Order of two Bloch levels at Z in a tetragonal lattice with space group P4₂/nmc

A particle in the infinite continuum has H = −∇² + V, with

V = C₁ − 0.6 C₂
C₁ = sin x sin z − sin y sin z
C₂ = sin x sin 2z + sin y sin 2z

The coordinates are the phases bᵢ·r of the cell's reciprocal basis, so ∇² = ∂x² + ∂y² + 0.75∂z², with energies in units of ħ²b₁²/2m. Reciprocal vectors G = (h, j, l) have integer entries, and |G|² = h² + j² + 0.75l².

At Bloch vector k = (0, 0, 1/2), sector A is even under (x, y, z) → (−x + π, y, z) and (−x, y + π, −z), and odd under (x, −y + π, z). Sector B is even under (x, −y + π, z), and odd under (−x + π, y, z) and (−x, y + π, −z). Bound their lowest levels, E_A and E_B, and Δ = E_B − E_A.

Bounds are rounded outwards (lower ones down, upper ones up). Percentages, and bounds on Δ for this V, come from the printed numbers.

Term by term V ≥ −(1×2 + 0.6×2) = −3.2, and subdividing the cell proves V ≥ v = −2.01.

Sector A has symmetrized waves of kinetic energy 1.1875, 2.1875, 2.6875, …, of which 15 are needed.

function | kinetic energy t | mean square
f₁ = cos y sin(z/2) | 1.1875 | 1/4
f₂ = sin x cos y cos(z/2) | 2.1875 | 1/8
f₃ = sin x cos y cos(3z/2) | 3.6875 | 1/8
f₄ = sin 2y cos(z/2) | 4.1875 | 1/4
f₅ = cos 2x cos y sin(z/2) | 5.1875 | 1/8
f₆ = sin x sin 2y sin(z/2) | 5.1875 | 1/8
f₇ = sin 2y cos(3z/2) | 5.6875 | 1/4
f₈ = cos y sin(5z/2) | 5.6875 | 1/4
f₉ = sin x cos y cos(5z/2) | 6.6875 | 1/8
f₁₀ = sin 2y cos(5z/2) | 8.6875 | 1/4
f₁₁ = cos 2x cos y sin(5z/2) | 9.6875 | 1/8
f₁₂ = sin x sin 2y sin(5z/2) | 9.6875 | 1/8
f₁₃ = cos y sin(7z/2) | 10.1875 | 1/4
f₁₄ = cos 2x cos y sin(7z/2) | 14.1875 | 1/8
f₁₅ = sin x sin 2y sin(7z/2) | 14.1875 | 1/8

C₁f₁ = (1/2) f₂ − (1/2) f₃ − (1/4) f₄ + (1/4) f₇
C₂f₁ = (1/2) f₃ + (1/4) f₇ − (1/2) f₉ − (1/4) f₁₀
Vf₁ = 0.5 f₂ − 0.8 f₃ − 0.25 f₄ + 0.1 f₇ + 0.3 f₉ + 0.15 f₁₀
C₁f₃ = −(1/4) f₁ + (1/4) f₅ + (1/4) f₆ + (1/4) f₈ − (1/4) f₁₁ − (1/4) f₁₂
C₂f₃ = (1/4) f₁ − (1/4) f₅ + (1/4) f₆ + (1/4) f₁₃ − (1/4) f₁₄ + (1/4) f₁₅
Vf₃ = −0.4 f₁ + 0.4 f₅ + 0.1 f₆ + 0.25 f₈ − 0.25 f₁₁ − 0.25 f₁₂ − 0.15 f₁₃ + 0.15 f₁₄ − 0.15 f₁₅

So f₁ has energy θ = 1.1875, and squared couplings (after normalization) w₂ = 0.5²/2 = 0.125, w₃ = 0.8²/2 = 0.32, w₄ = 0.25² = 0.0625, w₇ = 0.1² = 0.01, w₉ = 0.3²/2 = 0.045 and w₁₀ = 0.15² = 0.0225. Orthogonal to f₁ and f₃, H ≥ t + v ≥ 2.1875 − 2.01 = 0.1775. So E = 0.05 is a lower bound if the Schur complement of H − E on f₁ and f₃ is nonnegative. Each other function lowers that by at most the product of its couplings over t + v − E, which leaves 1/4 × [[a, b], [b, c]], with
a = 1.1375 − 0.125/0.1275 − 0.0625/2.1275 − 0.01/3.6275 − 0.045/4.6275 − 0.0225/6.6275 ≥ 0.111
c = 1.81875 − 0.085/3.1275 − 0.0625/3.6275 − 0.0625/7.6275 − 0.0225/8.1275 − 0.0225/12.1275 ≥ 1.761
b = −0.4
As a > 0 and ac ≥ b², E_A ≥ 0.05. From above, f₁ + u f₃ has energy (1.1875 − 0.8 u + 1.84375 u²)/(1 + 0.5 u²), and u = 0.31 gives E_A ≤ 1.07.

Sector B starts at t = 1.1875, 2.1875, 2.6875, …, of which 15 are needed.

function | t | mean square
g₁ = cos x sin(z/2) | 1.1875 | 1/4
g₂ = cos x sin y cos(z/2) | 2.1875 | 1/8
g₃ = cos x sin(3z/2) | 2.6875 | 1/4
g₄ = cos x sin y cos(3z/2) | 3.6875 | 1/8
g₅ = sin 2x cos(z/2) | 4.1875 | 1/4
g₆ = sin 2x sin y sin(z/2) | 5.1875 | 1/8
g₇ = cos x cos 2y sin(z/2) | 5.1875 | 1/8
g₈ = sin 2x cos(3z/2) | 5.6875 | 1/4
g₉ = cos x sin(5z/2) | 5.6875 | 1/4
g₁₀ = sin 2x sin y sin(3z/2) | 6.6875 | 1/8
g₁₁ = cos x cos 2y sin(3z/2) | 6.6875 | 1/8
g₁₂ = cos x sin y cos(5z/2) | 6.6875 | 1/8
g₁₃ = sin 2x cos(5z/2) | 8.6875 | 1/4
g₁₄ = sin 2x sin y sin(5z/2) | 9.6875 | 1/8
g₁₅ = cos x cos 2y sin(5z/2) | 9.6875 | 1/8

C₁g₁ = −(1/2) g₂ + (1/2) g₄ + (1/4) g₅ − (1/4) g₈
C₂g₁ = (1/2) g₄ + (1/4) g₈ − (1/2) g₁₂ − (1/4) g₁₃
Vg₁ = −0.5 g₂ + 0.2 g₄ + 0.25 g₅ − 0.4 g₈ + 0.3 g₁₂ + 0.15 g₁₃
C₁g₂ = −(1/4) g₁ − (1/4) g₃ + (1/4) g₆ + (1/4) g₇ + (1/4) g₁₀ + (1/4) g₁₁
C₂g₂ = (1/4) g₃ + (1/4) g₉ + (1/4) g₁₀ − (1/4) g₁₁ + (1/4) g₁₄ − (1/4) g₁₅
Vg₂ = −0.25 g₁ − 0.4 g₃ + 0.25 g₆ + 0.25 g₇ − 0.15 g₉ + 0.1 g₁₀ + 0.4 g₁₁ − 0.15 g₁₄ + 0.15 g₁₅

Here θ = 1.1875, and w₂ = 0.5²/2 = 0.125, w₄ = 0.2²/2 = 0.02, w₅ = 0.25² = 0.0625, w₈ = 0.4² = 0.16, w₁₂ = 0.3²/2 = 0.045 and w₁₃ = 0.15² = 0.0225. Keeping g₁ and g₂, with E = 0.45 below 2.6875 − 2.01:
a = 0.7375 − 0.02/1.2275 − 0.0625/1.7275 − 0.16/3.2275 − 0.045/4.2275 − 0.0225/6.2275 ≥ 0.621
c = 0.86875 − 0.16/0.2275 − 0.0625/2.7275 − 0.0225/3.2275 − 0.085/4.2275 − 0.0225/7.2275 ≥ 0.112
b = −0.25
As a > 0 and ac ≥ b², E_B ≥ 0.45. From above, g₁ + u g₂ has energy (1.1875 − 0.5 u + 1.09375 u²)/(1 + 0.5 u²), and u = 0.45 gives E_B ≤ 1.08.

So far −0.62 ≤ Δ ≤ 1.03, which leaves the order open. Now let P project on a sector's n functions of least kinetic energy, listed above or not. Ritz's upper bound ignores the rest. Schur's lower bound keeps the couplings to them, but lowers V to −2.01 among them. Aronszajn's lowers W = V + 2.01 ≥ 0 to WP(PWP)⁻¹PW, and also bounds the second level, which Temple's inequality needs.

sector | n | Ritz (upper) | Schur | Aronszajn | Temple | (upper − best lower)/splitting | time
A | 1 | 1.19 | 0.03 | 0.11 | no bound | 1996% | 5 ms
A | 3 | 1.08 | 0.70 | 0.75 | 0.49 | 610% | 4 ms
A | 7 | 0.940 | 0.910 | 0.911 | 0.844 | 54% | 5 ms
A | 18 | 0.92083 | 0.92001 | 0.92003 | 0.91511 | 1.5% | 7 ms
A | 42 | 0.920176 | 0.920161 | 0.920161 | 0.919987 | 0.028% | 9 ms
A | 96 | 0.92016274 | 0.92016269 | 0.92016269 | 0.92016186 | 9.2×10⁻⁵% | 23 ms
B | 1 | 1.19 | 0.05 | 0.12 | no bound | 1977% | 5 ms
B | 3 | 1.06 | 0.90 | 0.91 | 0.52 | 277% | 5 ms
B | 7 | 1.023 | 0.945 | 0.949 | 0.725 | 137% | 4 ms
B | 18 | 0.97468 | 0.97420 | 0.97421 | 0.96954 | 0.87% | 5 ms
B | 42 | 0.974307 | 0.974279 | 0.974279 | 0.973815 | 0.052% | 9 ms
B | 96 | 0.97428234 | 0.97428229 | 0.97428229 | 0.97428125 | 9.2×10⁻⁵% | 20 ms

Hence 0.05411955 ≤ Δ ≤ 0.05411965, and A is lower. Among all the levels at this k (uncertified), E_A is shared by bands 5 and 6 and E_B is shared by bands 7 and 8.

First-order perturbation theory gives Δ = 0, missing the splitting. Second order gives 1.1875 − 0.125/1 − 0.32/2.5 − 0.0625/3 − 0.01/4.5 − 0.045/5.5 − 0.0225/7.5 ≈ 0.900 for A, which is provably too low, by about 37% of |Δ|. For B it gives 1.1875 − 0.125/1 − 0.02/2.5 − 0.0625/3 − 0.16/4.5 − 0.045/5.5 − 0.0225/7.5 ≈ 0.987, which is provably too high, by about 23% of |Δ|.

With λV in place of V, the two unrounded second-order sums predict Δ ≈ 0.08667 λ².

λ | predicted | certified Δ
−1 | 0.0867 | [0.0541, 0.0542]
0.25 | 0.00542 | [0.00525, 0.00526]
0.5 | 0.0217 | [0.0192, 0.0193]
1 | 0.0867 | [0.0541, 0.0542]
2 | 0.347 | [0.0675, 0.0676]
4 | 1.39 | [0.0225, 0.0226]